Lowest level of an undecomino with free and hard walls

· A B ·
C D E F
G H I J
K · · ·

In the union of these 11 unit squares, a particle has the energy ∫|∇ψ|² + ∮αψ², so that ∂ψ/∂n + αψ = 0 on the boundary. Here α = ∞ (hard, ψ = 0) along the bottom of HIJ, the left of A and the top of AB; and α = 0 (free, or Neumann) on every other wall. Bound the lowest eigenvalue λ, in the continuum. Which shared edges matter most to the lower bound?

Bounds are rounded outwards (lower ones down, upper ones up). Gaps and losses come from the printed bounds.

Along a straight run of squares, the energy per unit probability is at least the lowest level of an interval with the same length and end coefficients.

direction | runs | length | α at the ends | level ≥
along x | AB | 2 | 0, ∞ | 0.616
along x | CDEF, GHIJ | 4 | 0, 0 | 0
along x | K | 1 | 0, 0 | 0
along y | ADH, BEI | 3 | ∞, ∞ | 1.096
along y | CGK | 3 | 0, 0 | 0
along y | FJ | 2 | 0, ∞ | 0.616

No square's two runs are cheaper than C's, so slicing gives only λ ≥ 0.

From above, try a piecewise bilinear ψ with these corner values:

 ·  0  0  0  ·
 7  0  8 13 20
 6  7  8 12 14
 8  0  0  0  0
 7  8  ·  ·  ·

Summed over A to K, ∫|∇ψ|² = (256 + 724 + 172 + 244 + 124 + 220 + 192 + 340 + 640 + 1024 + 228)/6 = 694 and ∫ψ² = (256 + 1348 + 970 + 1300 + 3844 + 7936 + 1068 + 676 + 1216 + 2032 + 1284)/36 = 3655/6. So λ ≤ 4164/3655 ≤ 1.140.

Hersch's method gives each shared edge its own number p, and adds p∫ψ² over that edge to the energy on one side and −p∫ψ² on the other, which changes nothing in total. Each square then separates into intervals with these Robin coefficients at their ends (α at walls), and λ is at least the lowest square's level. The table gives each interval's two coefficients and its ground state, with rounded constants and coordinates measured within the square, and adds up the exact levels, each rounded down.

square | x ends: ground state | y ends: ground state | level ≥
A | (∞, 0.5): sin(1.84x) | (−1.8, ∞): sinh(1.68(1−y)) | 3.373 − 2.819 = 0.554
B | (−0.5, 0): cosh(0.772(1−x)) | (−0.6, ∞): sin(1.05(1−y)) | −0.596 + 1.108 = 0.512
C | (0, 0.7): cos(0.751x) | (−0.1, 0): cosh(0.322(1−y)) | 0.563 − 0.104 = 0.459
D | (−0.7, 0.6): cosh(0.733(1−x) + 1.2) | (−0.1, 1.8): sin(0.973(1−y) + 0.50) | −0.538 + 0.946 = 0.408
E | (−0.6, 0.1): cosh(0.816(1−x) + 0.12) | (0.6, 0.6): cos(1.04y − 0.52) | −0.667 + 1.089 = 0.422
F | (−0.1, 0): cosh(0.322(1−x)) | (0.7, 0): cos(0.751(1−y)) | −0.104 + 0.563 = 0.459
G | (0, 1.4): cos(0.967x) | (−0.5, 0.1): cosh(0.719(1−y) + 0.14) | 0.934 − 0.517 = 0.417
H | (−1.4, 0.7): cosh(1.45(1−x) + 0.52) | (∞, 0.1): sin(1.63y) | −2.116 + 2.663 = 0.547
I | (−0.7, 0.3): cosh(0.836(1−x) + 0.38) | (∞, −0.6): sin(1.05y) | −0.700 + 1.108 = 0.408
J | (−0.3, 0): cosh(0.577(1−x)) | (∞, −0.7): sin(0.921y) | −0.333 + 0.847 = 0.514
K | (0, 0): 1 | (0, 0.5): cos(0.653y) | 0.426

Hence λ ≥ 0.408, set by D and I. Subdividing tightens this. Each row below uses the optimal p on its grid for the lower bound, and Rayleigh–Ritz with piecewise biquadratic functions for the upper one. Graded parts grow as 1:3:5:… from both ends.

parts per side | numbers p | functions | lower | upper | gap/upper | time
1 | 14 | 47 | 0.435 | 0.858 | 49% | 9 ms
2 equal | 72 | 183 | 0.502 | 0.791 | 37% | 20 ms
4 graded | 320 | 719 | 0.589 | 0.725 | 19% | 50 ms
8 graded | 1344 | 2847 | 0.639 | 0.699 | 8.6% | 0.2 s
16 graded | 5504 | 11327 | 0.663 | 0.689 | 3.8% | 0.7 s

The undivided squares give 0.4355 with optimal p. Here one edge at a time is held at p = 0, a plain Neumann cut, and the others are re-optimized.

edge | size of its best p | λ ≥ | loss
G–K | 0.51 | 0 | 0.4355
G–H | 1.39 | 0.2102 | 0.2253
C–D | 0.76 | 0.3248 | 0.1107
A–D | 1.84 | 0.3618 | 0.0737
C–G | 0.16 | 0.4228 | 0.0127
D–E | 0.59 | 0.4239 | 0.0116
F–J | 0.72 | 0.4259 | 0.0096
B–E | 0.62 | 0.4273 | 0.0082
H–I | 0.77 | 0.4294 | 0.0061
E–I | 0.55 | 0.4300 | 0.0055
A–B | 0.52 | 0.4336 | 0.0019
E–F | 0.13 | 0.4348 | 0.0007
I–J | 0.32 | 0.4351 | 0.0004
D–H | 0.01 | 0.4354 | 0.0001

The largest p, 1.84 at A–D, isn't the most needed: its two squares hold 5.0% of the best trial state, and those of G–K hold 69%.